Sturmian bounds for H₁₀⁹⁺ as a decagon

Nuclei 1–10, each of charge 1, are fixed in order around a regular decagon of side 2 about the origin of the xy plane, with 1 on the x axis. An electron in ℝ³, at distances r₁, …, r₁₀ from them, has H = −½Δ − 1/r₁ − … − 1/r₁₀ in atomic units. We enclose its ground energy E.

Bounds are rounded outwards (lower ones down, upper ones up). Gaps come from the printed bounds.

The point group D₁₀h makes all 10 sites equivalent. The table gives the distances Rᵢⱼ, the potential of the other charges Zⱼ, and ⟨H⟩ (rounded up) in each nucleus's own 1s orbital. Distances, overlaps and matrices are shown rounded, but used unrounded.
site | to 1–10 | Σ Zⱼ/Rᵢⱼ | 1s energy
1 | 2 (×2), 3.80 (×2), 5.24 (×2), 6.16 (×2), 6.47 | 2.39 | −2.83
Site 1 gives E ≤ −2.83, and merging all 10 units of charge gives E ≥ −50.

In the inner product of −½Δ + k²/2, k/rᵢ = Σₙ Pᵢₙ/n, where Pᵢₙ projects on the n² Sturmians of shell n about site i (hydrogen orbitals, all with exponent k). So H ≥ −k²/2 exactly when K = Σ ZᵢPᵢₙ/n is at most k (Birman–Schwinger). Past shell N, replacing 1/n by 1/(N+1) raises K and gives a lower bound on E, while replacing it by 0 gives an upper bound. As Σₙ Pᵢₙ = 1, either leaves a finite matrix.

For N = 1, K ≤ 5 + ½Σ ZᵢPᵢ₁, and that sum's nonzero eigenvalues are those of Mᵢⱼ = S(Rᵢⱼ)Zⱼ, with the overlap S(R) = (1+kR)e^(−kR). For a positive v, the top one lies between the least and greatest (Mv)ᵢ/vᵢ (Collatz–Wielandt). At k = 5.6, S(2) = 0.00017 and the rest are under 0.0005. Each row sums to 1 + 2×0.00017 + …, which unrounded is at most 1.001. So K ≤ 5 + 1.001/2 ≤ 5.6, and E ≥ −15.68.
For the upper bound, K ≥ Σ ZᵢPᵢ₁. At k = 1.45, S(2) = 0.215, S(3.80) = 0.026, S(5.24) = 0.0043, S(6.16) = 0.0013 and S(6.47) = 0.00087. Each row sums to 1 + 2×0.215 + 2×0.026 + 2×0.0043 + 2×0.0013 + 0.00087, which unrounded is at least 1.493. So K reaches 1.493 ≥ 1.45, and E ≤ −1.05125.

For N = 2, K ≤ 10/3 + Σ Zᵢ(2Pᵢ₁/3 + Pᵢ₂/6). The ground state is positive, hence symmetric, which leaves 3 functions: the 1s, the 2s and the 2p that points away from the centroid, each summed over equivalent sites and divided by the root of their number. With w = kR, overlaps along a bond are e^(−w) times −2w²/3 (1s, 2s), 1+w−2w²/3+w³/3 (2s, 2s), 2w(1+w)/3 (1s, facing 2p), w(1+w−w²)/3 (2s, facing 2p), 1+w−w³/3 (parallel 2pσ) and 1+w+w²/3 (2pπ). At k = 4.05, let G be the Gram matrix, and d be 4.05 − 10/3 divided by 2Zᵢ/3 or Zᵢ/6. Then G ≤ diag(d) proves K ≤ k.
G | 1s | 2s | 2p | d
1s | 1.006 | −0.027 | −0.009 | 1.075
2s | −0.027 | 1.087 | 0.029 | 4.3
2p | −0.009 | 0.029 | 1.027 | 4.3
diag(d) − G has the positive pivots 0.0695, 3.20 and 3.27, so E ≥ −8.20125.

More shells, with k tuned, give these bounds in interval arithmetic. Only functions invariant under D₁₀h are needed, as the ground state is positive.
N | functions | tail 10/(N+1) | lower | upper | gap/(−E) | time
1 | 1 | 5 | −15.2 | −1.0 | 451% | 40 ms
2 | 3 | 10/3 | −8.02 | −1.45 | 209% | 20 ms
3 | 7 | 5/2 | −5.38 | −1.81 | 113% | 20 ms
4 | 13 | 2 | −4.23 | −2.15 | 66% | 20 ms
6 | 34 | 10/7 | −3.41 | −2.73 | 22% | 40 ms
8 | 70 | 10/9 | −3.22 | −2.99 | 7.3% | 40 ms
12 | 203 | 10/13 | −3.165 | −3.133 | 1.0% | 0.2 s
16 | 444 | 10/17 | −3.158 | −3.145 | 0.41% | 0.6 s
20 | 825 | 10/21 | −3.1555 | −3.1492 | 0.20% | 3.0 s
From N = 12 to 20 the gap falls like N^−3.2. The upper bound passes site 1's −2.83 by N = 8. An uncertified Ritz calculation in 466 Gaussians gives −3.1533.

A cut only misprices the weight beyond it. Here, uncertified, are the N = 20 trial state's weights ⟨Pᵢₙ⟩ in percent, the Gaussians' ⟨1/rᵢ⟩ = −∂E/∂Zᵢ, and the same derivative of the N = 2 lower bound.
site | n=1 | 2 | 3 | 4 | 5 | 6 | 7 | 8 | 9 | n>9 | ⟨1/rᵢ⟩ | at N=2
1 | 5.8 | 8.1 | 9.8 | 11.1 | 10.9 | 11.7 | 13.0 | 11.6 | 8.3 | 9.7 | 0.362 | 1.59
So ⟨−½Δ⟩ ≈ −3.153 + 10×0.362 ≈ 0.47.

Multiplying every length by t, at N = 20, with the nuclear repulsion U ≥ 11.93/t:
t | E | gap/(−E) | E + U at least
0.25 | [−10.0363, −10.0350] | 0.013% | 37.6
0.5 | [−5.6945, −5.6922] | 0.040% | 18.1
0.75 | [−4.0340, −4.0300] | 0.099% | 11.8
1 | [−3.1555, −3.1492] | 0.20% | 8.77
1.25 | [−2.6131, −2.6032] | 0.38% | 6.93
1.5 | [−2.247, −2.231] | 0.72% | 5.70
2 | [−1.787, −1.756] | 1.8% | 4.17